12 repelling beads joined by 14 springs

Classical beads a to l move in three dimensions. Each of the springs ab, aj, bc, bk, cd, de, ef, el, fg, gh, gl, hi, ij, jk has the energy r²/2, and each of the 66 pairs of beads adds −ln r, r being their distance. Springs can cross. Enclose the lowest energy E₀.

Bounds are rounded outwards (lower ones down, upper ones up), the best c down, and energies in other dimensions up. Unless stated otherwise, gaps come from the printed bounds.

For any w > 0, −ln r ≥ m(w) − wr²/2 with m = (1 + ln w)/2, and equality at w = 1/r². Giving each pair a weight w leaves Σ m(w) plus a quadratic form in the positions, with the matrix Ω = L − L(w), where L is the springs' graph Laplacian and L(w) that of the weights. So Ω ⪰ 0 proves E₀ ≥ Σ m(w).

Equal weights. The degrees are 2, 3, 2, 2, 3, 2, 3, 2, 2, 3, 2, 2, and det(λ − L) = λ(λ − 2)³(λ − 4)(λ² − 4λ + 2)(λ² − 6λ + 6)(λ³ − 8λ² + 16λ − 4). Its lowest nonzero root, 0.2907, must cover the eigenvalue 12w of L(w), so w = 0.02422 (rounded down) and E₀ ≥ −89.78.

Paths. There are 14, 16, 14, 14, 8 pairs at graph distances D = 1, 2, 3, 4, 5. Try w = c/D². By Cauchy–Schwarz a pair's r² is at most D times the sum of r² along a shortest path, so it loads each spring there by c/D, shared equally among such paths. The loads, divided by c, are
bc de gh ij: 1 + 3/2 + 4/3 + 6/4 + 4/5 = 6.1333
cd hi: 1 + 2/2 + 5/3 + 6/4 + 4/5 = 5.9667
ab aj bk ef el fg gl jk: 1 + 2/2 + 2/3 + (5/2)/4 + 2/5 = 3.6917
Loads up to 1 keep Ω ⪰ 0, so c ≈ 0.1630. The unrounded c gives m ≈ −0.4069, −1.1000, −1.5055, −1.7932, −2.0163 and E₀ ≥ −85.61. Testing Ω directly allows c = 0.2189, for −75.89.

Free weights. E is convex in the Gram matrix of the beads, so its minimum in 11 dimensions is easy to find, and its unrounded distances give the best w, here rounded down.
pairs | D | r | w | m | r in 3D
ab aj bk ef el fg gl jk | 1 | 1.724 | 0.336 | −0.04532 | 1.72
bc de gh ij | 1 | 2.677 | 0.139 | −0.48664 | 2.68
cd hi | 1 | 2.603 | 0.147 | −0.45866 | 2.60
ac ai ck df dl fh hl ik | 2 | 4.187 | 0.057 | −0.93235 | 4.19
ak fl | 2 | 1.342 | 0.555 | 0.20561 | 1.34
bd ce gi hj | 2 | 5.115 | 0.0382 | −1.13246 | 5.12
bj eg | 2 | 2.706 | 0.136 | −0.49755 | 2.71
ad ah cf cl dk fi hk il | 3 | 6.392 | 0.0244 | −1.35659 | 6.39
be gj | 3 | 7.299 | 0.0187 | −1.48962 | 7.30
bi cj dg eh | 3 | 4.631 | 0.0466 | −1.03308 | 4.63
ae ag bf bl ek fj gk jl | 4 | 8.271 | 0.0146 | −1.61337 | 8.27
bh cg dj ei | 4 | 6.359 | 0.0247 | −1.35048 | 6.36
ci dh | 4 | 5.277 | 0.0359 | −1.16351 | 5.28
af al fk kl | 5 | 9.014 | 0.0123 | −1.69908 | 8.96–9.06
bg ej | 5 | 7.785 | 0.0165 | −1.55220 | 7.78
ch di | 5 | 5.883 | 0.0288 | −1.27369 | 5.88
Ω has the diagonal 0.556, 1.879, 1.377, 1.377, 1.879, 0.556, 1.879, 1.377, 1.377, 1.879, 0.556, 0.556, and exact elimination finds only the positive pivots 0.556, 1.09, 0.793, 0.551, 0.712, 0.149, 0.156, 0.07, 0.01, 0.003, 0.0006. So E₀ ≥ −66.848. Weights of 14 digits (0.01 s) give −66.79142, and with the best of 150 descents in 3D,
−66.79142 ≤ E₀ ≤ −66.79129.

Relative to the spring energy, which the virial theorem fixes at 33, the gap is 70% with equal weights, 57% with paths, 28% with the best c and 0.00039% with free weights. The relaxed optimum spans 4 dimensions (numerically), with Σx² = 140, 35.2, 0.901, 0.901 along its principal axes. The trial has Σx² = 140, 35.2, 1.80. Of the gap, from unrounded values, under 0.1% is the quadratic form Ω, and the tangents lose over 99.9%, led by the row of af (over 99.9%). The best energies found in 1D (−56.5622) and in 2D (−66.3273) obey the same bound.